Model of an ion on a combination sideband and a blue sideband with a Stark term and a Kerr term: which of two sectors lies lower

A doublet (σz = ±1, σ₊ = σ₋† = |↑⟩⟨↓|) couples to untruncated oscillators a and b. In units of a's quantum,
H = a†a + b†b + σz + 0.1σz a†a + 0.05a†²a² + 0.2(abσ₊ + a†b†σ₋) + 1.5(a†σ₊ + aσ₋).
E₁ is the lowest energy among the states that H connects to |0,0,↓⟩ (no quanta in a, none in b), and E₂ the same for |0,0,↑⟩. Enclose E₂ − E₁.

Bounds are rounded outwards (lower ones down, upper ones up), and pivots are rounded down. Gaps come from the printed numbers.

First sector. abσ₊ annihilates |0,0,↓⟩, and a†σ₊ and a†b†σ₋ alternately generate |0,0,↓⟩, |1,0,↑⟩, |2,1,↓⟩, |3,1,↑⟩, |4,2,↓⟩, …. In this chain d(n) = ⟨n|H|n⟩ and β(n) = ⟨n−1|H|n⟩², counting sites from 0.
|2j,j,↓⟩: d(2j) = 2j + j − 1 − 0.1(2j) + 0.05(2j)(2j−1) = 0.2j² + 2.7j − 1, β(2j) = 0.04j(2j).
|2j+1,j,↑⟩: d(2j+1) = (2j+1) + j + 1 + 0.1(2j+1) + 0.05(2j+1)(2j) = 0.2j² + 3.3j + 2.1, β(2j+1) = 2.25(2j+1).
Thus d = −1, 2.1, 1.9, 5.6, 5.2, 9.5, 8.9, 13.8, … and β = 0, 2.25, 0.08, 6.75, 0.32, 11.25, 0.72, 15.75, ….

Second sector. aσ₋ annihilates |0,0,↑⟩, and a†b†σ₋ and a†σ₊ alternately generate |0,0,↑⟩, |1,1,↓⟩, |2,1,↑⟩, |3,2,↓⟩, |4,2,↑⟩, ….
|2j,j,↑⟩: d(2j) = 2j + j + 1 + 0.1(2j) + 0.05(2j)(2j−1) = 0.2j² + 3.1j + 1, β(2j) = 2.25(2j).
|2j+1,j+1,↓⟩: d(2j+1) = (2j+1) + (j+1) − 1 − 0.1(2j+1) + 0.05(2j+1)(2j) = 0.2j² + 2.9j + 0.9, β(2j+1) = 0.04(2j+1)(j+1).
Thus d = 1, 0.9, 4.3, 4, 8, 7.5, 12.1, 11.4, … and β = 0, 0.04, 4.5, 0.24, 9, 0.6, 13.5, 1.12, ….

In the first sector, ψ = (50, −20, 2, −1) has Σψ² = 2905 and Σdψ² = −2500 + 840 + 7.6 + 5.6 = −1646.8, and the links subtract 2(1000√2.25 + 40√0.08 + 2√6.75) ≥ 3033, so ⟨H⟩ ≤ (−1646.8 − 3033)/2905 ≤ −1.61. For any weight q > 0, a link can lower the energy by at most qψ(n)² + (β/q)ψ(n−1)², by a completed square. So H ≥ diag R, with R(n) = d(n) − q(n) − β(n+1)/q(n+1) and q(0) = 0. In the second sector, q(2j) = 2(2j) and q(2j+1) = 2j+1 give
R(2j) = 0.2j² + 3.1j + 1 − 2(2j) − 0.04(j+1) = 0.2j² − 0.94j + 0.96,
R(2j+1) = 0.2j² + 2.9j + 0.9 − (2j+1) − 1.125 = 0.2j² + 0.9j − 1.225.
Beyond site 3, R(n) ≥ R(4) = −0.12 ≥ x = −0.162, so there the pivots of H − x, eliminated inwards by p(n) = d(n) − x − β(n+1)/p(n+1), are at least q(n). From q(4) = 8, rounding down:
p(3): 4.162 − 9/8 → 3.037
p(2): 4.462 − 0.24/3.037 → 4.382
p(1): 1.062 − 4.5/4.382 → 0.035
p(0): 1.162 − 0.04/0.035 → 0.019
All are positive, so E₂ ≥ −0.162 > −1.61 ≥ E₁.

Conversely, for E₂, ψ = (9, −50, 24, −3) has Σψ² = 3166 and Σdψ² = 81 + 2250 + 2476.8 + 36 = 4843.8, and the links subtract 2(450√0.04 + 1200√4.5 + 72√0.24) ≥ 5341.7, so ⟨H⟩ ≤ (4843.8 − 5341.7)/3166 ≤ −0.157. For E₁, q(2j) = 2j and q(2j+1) = 2(2j+1) give
R(2j) = 0.2j² + 2.7j − 1 − 2j − 1.125 = 0.2j² + 0.7j − 2.125,
R(2j+1) = 0.2j² + 3.3j + 2.1 − 2(2j+1) − 0.04(j+1) = 0.2j² − 0.74j + 0.06.
Beyond site 3, R(n) ≥ R(5) = −0.62 ≥ x = −1.613, and from q(4) = 4:
p(3): 7.213 − 0.32/4 → 7.133
p(2): 3.513 − 6.75/7.133 → 2.566
p(1): 3.713 − 0.08/2.566 → 3.681
p(0): 0.613 − 2.25/3.681 → 0.001
Hence 1.448 ≤ E₂ − E₁ ≤ −0.157 + 1.613 = 1.456.

With more digits, and the two gaps' sum relative to the splitting of about 1.45:
last site kept | E₁ | E₂ | both gaps/splitting | decided | time
1 | [−1.6127, −1.6069] | [−0.26, 0.75] | 0.70 | yes | 7 ms
2 | [−1.6118, −1.6101] | [−0.162, −0.146] | 0.012 | yes | 6 ms
3 | [−1.611382, −1.611363] | [−0.1614, −0.1573] | 0.0028 | yes | 7 ms
4 | [−1.6113760, −1.6113738] | [−0.161283, −0.161203] | 5.7e-5 | yes | 7 ms
So 1.450090 ≤ E₂ − E₁ ≤ 1.450173 from the last row, against 1.9 without the coupling. The last row's upper states have ⟨a†a⟩ ≈ 0.146, ⟨b†b⟩ ≈ 0.00195 and ⟨σz⟩ ≈ −0.715, against ⟨a†a⟩ ≈ 1.17, ⟨b†b⟩ ≈ 0.982 and ⟨σz⟩ ≈ −0.583 (uncertified).

With the couplings scaled by λ:
λ | E₂ − E₁
0.25 | [1.85, 1.86]
0.5 | [1.74, 1.75]
0.75 | [1.60, 1.61]
1 | [1.45, 1.46]
1.25 | [1.28, 1.29]
1.5 | [1.11, 1.12]
2 | [0.753, 0.754]